Consistent marginals for a spin-(1, ½) Heisenberg strip with two sites, one triangle and two squares per cell

Each cell n ∈ ℤ has spins aₙ and bₙ of lengths 1 and ½ (ħ = 1), and

H = Σₙ [aₙ·aₙ₊₁ + 2 (aₙ·bₙ₊₁ + bₙ·aₙ₊₂) + aₙ·aₙ₊₂].

Bound the ground-state energy per cell, e, by requiring a cluster's density matrix to look translation invariant.

Gaps and percentages come from the printed, rounded numbers, unless stated otherwise.

On the consecutive sites a₁, b₁, a₂, b₂, a₃ (written a₁…a₃), sharing each term equally among its copies gives

K = (1/2) (a₁·a₂ + a₂·a₃) + 2 (a₁·b₂ + b₁·a₃) + a₁·a₃,

whose translates add up to H. The lowest sectors of K begin at −5.041 for total spin 0 (4 multiplets), −5.435 for 1 (9) and −3.619 for 2 (8). So e ≥ −5.435 (bounds are verified and rounded outwards). Averaged over translations, the true state has the same reduced density matrix (marginal) on a₁b₁a₂ and a₂b₂a₃, and minimizing ⟨K⟩ under that condition raises the bound to −5.299. To see what matters, each row below requires one more operator to have the same mean on all its copies in the cluster. Each was picked for its gain and simplicity, from up to 13 tried at that step.

operator | copies' means in the previous optimal density matrix | e ≥ | part of the full gain so far | lost if only this row is dropped (from unrounded values)
aₙ·bₙ | 0.38, 0.12 | −5.369 | 49% | 36%
aₙ·aₙ₊₁ | −0.62, 0.16 | −5.311 | 91% | 3%
{bₙ·aₙ, aₙ·aₙ₊₁} (anticommutator) | 0.02, 0.23 | −5.299 | 100% | 9%

The multipliers of these conditions add terms that cancel between translates. Rounded, they give the certificate

K′ = 0.4 a₁·a₂ + 0.6 a₂·a₃ + 2 a₁·b₂ + 2 b₁·a₃ + a₁·a₃ + 0.6 a₁·b₁ − 0.6 a₂·b₂ − 0.1 {b₁·a₁, a₁·a₂} + 0.1 {b₂·a₂, a₂·a₃}.

The lowest sectors of K′ begin at −5.295 for total spin 0, −5.3053 for 1 and −3.525 for 2. So e ≥ −5.306. The last row's −5.299 uses the multipliers before rounding, in a separate certificate.

On a₁…a₄, equal shares give −5.139, and equal marginals on a₁…a₃ and a₂…a₄ give −4.480.

operator | copies' means in the previous optimal density matrix | e ≥ | part of the full gain so far | lost if only this row is dropped (from unrounded values)
aₙ·aₙ₊₁ | −0.96, 0.53, −0.96 | −4.877 | 40% | 5%
aₙ·bₙ₊₁ | −0.70, −0.95 | −4.804 | 51% | 6%
bₙ·aₙ₊₂ | −0.95, −0.52 | −4.610 | 80% | 21%
(aₙ·aₙ₊₁)² | 1.43, 1.26, 1.43 | −4.582 | 85% | 9%
(aₙ·aₙ₊₁)(bₙ·aₙ₊₂) | 0.51, 0.31 | −4.557 | 88% | 5%
(aₙ·bₙ₊₁)(aₙ₊₁·aₙ₊₂) | 0.28, 0.49 | −4.531 | 92% | 5%
{aₙ·aₙ₊₁, aₙ₊₁·bₙ₊₁} (anticommutator) | −0.87, −0.98 | −4.521 | 94% | 1%

Rounded, the multipliers of these conditions give

K″ = 0.5 a₁·a₂ + 0.04 a₂·a₃ + 0.46 a₃·a₄ + 1.54 a₁·b₂ + 0.46 a₂·b₃ + 0.3 b₁·a₃ + 1.7 b₂·a₄ + 0.5 a₁·a₃ + 0.5 a₂·a₄ + 0.22 (a₁·a₂)² − 0.32 (a₂·a₃)² + 0.1 (a₃·a₄)² + 0.28 (a₁·a₂)(b₁·a₃) − 0.28 (a₂·a₃)(b₂·a₄) − 0.24 (a₁·b₂)(a₂·a₃) + 0.24 (a₂·b₃)(a₃·a₄) + 0.14 {a₁·a₂, a₂·b₂} − 0.14 {a₂·a₃, a₃·b₃}.

The lowest sectors of K″ begin at −4.521 for total spin ½, −4.54601 for 3/2 and −4.506 for 5/2. So e ≥ −4.547. The last row's −4.521 uses the multipliers before rounding, and the full −4.480 uses all the conditions, in separate certificates.

Matrix-product states of bond dimension χ give e ≤ −3.263 (χ = 2), −3.668 (χ = 4), −3.846 (χ = 8), −3.892 (χ = 16) and −3.922 (χ = 32). The best product state found has −3.052, so the correlation energy is about 0.870. The table's three lower bounds impose no condition, equal means for the terms of H, and equal marginals. The gap from the third to −3.922 is given relative to the correlation energy.

best cluster tried of each length | states | no condition | terms of H | marginals | gap | time
a₁…a₃ | 108 | −5.435 | −5.435 | −5.299 | 158% | 0.5 s
a₁…b₃ | 216 | −5.463 | −5.435 | −5.222 | 149% | 0.1 s
a₁…a₄ | 648 | −5.139 | −4.610 | −4.480 | 64% | 0.3 s
a₁…b₄ | 1296 | −4.936 | −4.500 | −4.309 | 44% | 0.5 s
a₁…a₅ | 3888 | −4.532 | −4.304 | −4.223 | 35% | 6 s

Hence −4.223 ≤ e ≤ −3.922. The lower bound comes from the marginals on a₁…a₅, by a separate certificate that is not printed. On a₁…a₅, operators outside H close 21% of the gap left at −4.304.

uncertified mean | optimum on 5 spins | on 9 | trial state
aₙ·aₙ₊₁ | −0.388 | −0.497 | −0.529
aₙ·bₙ₊₁ | −0.954 | −0.731 | −0.694
bₙ·aₙ₊₂ | −0.954 | −0.731 | −0.694
aₙ·aₙ₊₂ | −1.094 | −0.801 | −0.618
aₙ·bₙ | 0.239 | 0.248 | 0.233
{bₙ·aₙ, aₙ·aₙ₊₁} | 0.131 | 0.081 | 0.088

The optimum has entropy 1.92 bits on a₁…a₃ but 3.82 on a₁b₁a₂, a drop that no translation-invariant state can have. On a₁…a₅ the drop is 0.51 bits.

With coefficient g on O = aₙ·aₙ₊₁ + aₙ·aₙ₊₂, equal marginals within a₁…b₄ and freshly optimized trial states with χ ≤ 16 give:

g | e ≥ | e ≤ | product state | gap | ⟨O⟩ at the optimum | in the trial state
0.25 | −3.299 | −3.107 | −2.255 | 23% | −1.244 | −0.925
0.5 | −3.620 | −3.352 | −2.516 | 32% | −1.320 | −1.023
1 | −4.309 | −3.892 | −3.052 | 50% | −1.430 | −1.129
1.5 | −5.045 | −4.473 | −3.597 | 65% | −1.507 | −1.190
2 | −5.814 | −5.079 | −4.148 | 79% | −1.567 | −1.230